Three spin-½ fermions in a triple well, in one dimension

Three spin-½ fermions (ħ = m = 1) move in the continuum on the whole line, in the potential v(x) = −4.5 exp(−(x + 3)²) − 4 exp(−x²) − 4 exp(−(x − 3)²). They have the softened dipolar repulsion w(r) = 1/(r² + 0.5625)^(3/2). E is the lowest doublet, and E′ the lowest quartet.

Bounds, including those on v and orbital energies, are rounded outwards (lower ones down, upper ones up). Gaps come from the printed numbers.

Cutting the line at ±7 with Neumann conditions can only lower E, and v ≥ −0.001 outside. With one, two or three particles out there, their repulsion dropped and the rest bounded as below, the energy is at least −5.996 − 0.001 = −5.997, −3.199 − 2 × 0.001 = −3.201 or −3 × 0.001 = −0.003. So a lower bound for |x| < 7 holds on the whole line, up to −5.997.

Inside the cuts, orbitals 1 to 4 have energies of at least −3.199, −2.819, −2.759, −1.184. Dropping w gives E ≥ −2 × 3.199 − 2.819 = −9.217.

A preliminary trial state gives E ≤ −8.67. Bazley's inequality w ≥ P[P(w + c)⁻¹P]⁻¹P − c holds for any projection P and shift c > 0. If P keeps the orbital products with energy under the cutoff −8.67 + 3c, all others stay at or above −8.67, and a finite matrix gives the bound. Projected singly, the pairs in the orbitals (1,1,2), even or odd under exchange, would trade means for harmonic means:
pair | number | ⟨w⟩ | 1/⟨1/(w + 0.5)⟩ − 0.5
(1,1) even | 1 | 1.417 | 1.079
(1,2) odd | 1.5 | 0.038 − 0.008 ≈ 0.030 | 0.027
(1,2) even | 0.5 | 0.038 + 0.008 ≈ 0.046 | 0.031
First order is about −9.217 + 1.417 + 1.5 × 0.030 + 0.5 × 0.046 ≈ −7.732. The cutoff −7.17 keeps twelve doublets and gives −8.683. The best trial state's main configurations in the first eight orbitals have these uncertified weights.
orbitals | energy | in that matrix's lowest state | in the best trial state
(1,2,2) | −3.199 − 2 × 2.819 = −8.837 | 0.3124 | 0.3992
(1,3,3) | −3.199 − 2 × 2.759 = −8.717 | 0.2462 | 0.3190
(1,2,3) | −3.199 − 2.819 − 2.759 = −8.777 | 0.4146 | 0.2601
(1,1,3) | −2 × 3.199 − 2.759 = −9.157 | 0.0118 | 0.0089
(1,1,2) | −2 × 3.199 − 2.819 = −9.217 | 0.0109 | 0.0078
(2,2,3) | −2 × 2.819 − 2.759 = −8.397 | 0.0024 | 0.0021
(2,3,3) | −2.819 − 2 × 2.759 = −8.337 | 0.0016 | 0.0014
all others | – | 0.0001 | 0.0015

Rayleigh–Ritz with walls at ±7 gives upper bounds, and gaps are relative to w's effect, 0.542.
c | cutoff | Neumann states | lower | upper | gap | time
0.5 | −7.17 | 12 | −8.683 | −8.671 | 2.2% | 50 ms
1 | −5.67 | 47 | −8.6773 | −8.6743 | 0.55% | 60 ms
2 | −2.67 | 226 | −8.67558 | −8.67536 | 0.041% | 0.10 s
3 | 0.33 | 605 | −8.675470 | −8.675415 | 0.010% | 0.27 s
So −8.675470 ≤ E ≤ −8.675415. Removing particles in turn (the least spin is lowest, by Lieb–Mattis) leaves two particles in [−5.99517, −5.99515], costing 2.680245 to 2.680320, then one particle in [−3.19844, −3.19843], costing 2.79671 to 2.79674.

The same method encloses the other state.
state | bound without w (inside the cuts) | main orbitals and weight | lower | upper | minus E
lowest quartet | −8.777 | (1,2,3), over 99% | −8.6714980 | −8.6714910 | [0.0039170, 0.0039790]

Other repulsions give:
w | E | E′ − E
0.1/(r² + 0.5625)^(3/2) | [−9.06841, −9.06806] | [0.30353, 0.30389]
0.25/(r² + 0.5625)^(3/2) | [−8.8604, −8.8587] | [0.10994, 0.11166]
0.5/(r² + 0.5625)^(3/2) | [−8.73350, −8.73333] | [0.01058, 0.01080]
1.5/(r² + 0.5625)^(3/2) | [−8.62350, −8.62344] | [0.00209, 0.00230]